Lowest level of an undecomino with free, hard and attractive walls

· · A · ·
B C D E ·
F G H I J
· · K · ·

In the union of these 11 unit squares, a particle has the energy ∫|∇ψ|² + ∮αψ², so that ∂ψ/∂n + αψ = 0 on the boundary. Here α = −1 along the left of A and the top of A; α = ∞ (hard, ψ = 0) along the left of K, the bottom of K and the top of J; and α = 0 (free, or Neumann) on every other wall. Bound the lowest eigenvalue λ, in the continuum, and decide its sign. Also bound s = ∫ψ² over the walls with α = −1, for the normalized ground state.

Bounds are rounded outwards (lower ones down, upper ones up). Gaps and the bounds on s come from the printed numbers.

Along a straight run of squares, the energy per unit probability is at least the lowest level of an interval with the same length and end coefficients.

direction | runs | length | α at the ends | level ≥
along x | A | 1 | −1, 0 | −1.440
along x | BCDE | 4 | 0, 0 | 0
along x | FGHIJ | 5 | 0, 0 | 0
along x | K | 1 | 0, ∞ | 2.467
along y | ADHK | 4 | −1, ∞ | −0.999
along y | BF, CG, EI | 2 | 0, 0 | 0
along y | J | 1 | 0, ∞ | 2.467

No square's two runs are cheaper than A's, so slicing gives λ ≥ −2.439.

From above, try a piecewise bilinear ψ with these corner values:

 ·  · 16  9  ·  ·
 0  0  3  2  0  ·
 0  0  0  0  0  0
 0  0  0  0  0  0
 ·  ·  0  0  ·  ·

Summed over A to K, ∫|∇ψ|² = (732 + 0 + 36 + 40 + 16 + 0 + 0 + 0 + 0 + 0 + 0)/6 = 412/3 and ∫ψ² = (2382 + 0 + 36 + 76 + 16 + 0 + 0 + 0 + 0 + 0 + 0)/36 = 1255/18. The integral of ψ² is 794/3 where α = −1. So λ ≤ −2292/1255 ≤ −1.826.

Hersch's method gives each shared edge its own number p, and adds p∫ψ² over that edge to the energy on one side and −p∫ψ² on the other, which changes nothing in total. Each square then separates into intervals with these Robin coefficients at their ends (α at walls), and λ is at least the lowest square's level. The table gives each interval's two coefficients and its ground state, with rounded constants and coordinates measured within the square, and adds up the exact levels, each rounded down.

square | x ends: ground state | y ends: ground state | level ≥
A | (−1, 0): cosh(1.20(1−x)) | (2.1, −1): sinh(0.861y + 0.44) | −1.440 − 0.741 = −2.181
B | (0, −1.4): cosh(1.54x) | (0.4, 0): cos(0.593(1−y)) | −2.360 + 0.351 = −2.009
C | (1.4, −1.7): cosh(1.71x + 1.2) | (1.6, 0): cos(1.01(1−y)) | −2.928 + 1.016 = −1.912
D | (1.7, 1.7): cos(1.62x − 0.81) | (1.4, −2.1): cosh(2.11y + 0.80) | 2.622 − 4.463 = −1.841
E | (−1.7, 0): cosh(1.80(1−x)) | (1.8, 0): cos(1.04(1−y)) | −3.227 + 1.091 = −2.136
F | (0, −1.1): cosh(1.28x) | (0, −0.4): cosh(0.678y) | −1.647 − 0.460 = −2.107
G | (1.1, 0.1): cos(0.958x − 0.85) | (0, −1.6): cosh(1.71y) | 0.918 − 2.920 = −2.002
H | (−0.1, −0.2): cosh(0.557x − 0.18) | (2.2, −1.4): sinh(1.36y + 0.72) | −0.311 − 1.841 = −2.152
I | (0.2, 2): sin(1.20(1−x) + 0.54) | (0, −1.8): cosh(1.88y) | 1.432 − 3.554 = −2.122
J | (−2, 0): cosh(2.07(1−x)) | (0, ∞): cos(πy/2) | −4.266 + 2.467 = −1.799
K | (∞, 0): sin(πx/2) | (∞, −2.2): sinh(2.14y) | 2.467 − 4.580 = −2.113

Hence λ ≥ −2.181, set by A. Subdividing tightens this. Each row below uses the optimal p on its grid for the lower bound, and Rayleigh–Ritz with piecewise biquadratic functions for the upper one. The best trial state's kinetic energy is 2.16. Graded parts grow as 1:3:5:… from both ends.

parts per side | numbers p | functions | lower | upper | gap/kinetic energy | time
1 | 13 | 55 | −2.165 | −2.090 | 3.5% | 9 ms
2 equal | 70 | 199 | −2.152 | −2.107 | 2.1% | 20 ms
4 graded | 316 | 751 | −2.129 | −2.116 | 0.60% | 40 ms
8 graded | 1336 | 2911 | −2.1218 | −2.1186 | 0.15% | 0.1 s
16 graded | 5488 | 11455 | −2.11976 | −2.11892 | 0.039% | 0.7 s

The attraction pulls λ below zero, which the bilinear trial state is the first to prove.

If α = −1 is changed to β, the old ground state shows that the new level is at most −2.11892 + (β + 1)s.

β | lower | upper | hence
−1.5 | −4.6844 | −4.6830 | s ≤ 5.14
−1.1 | −2.5651 | −2.5636 | s ≤ 4.47
−0.9 | −1.7087 | −1.7071 | s ≥ 4.10
−0.5 | −0.4071 | −0.4044 | s ≥ 3.42

The best biquadratic trial state has s = 4.28, with 56.4% along the top of A and 43.6% along the left of A.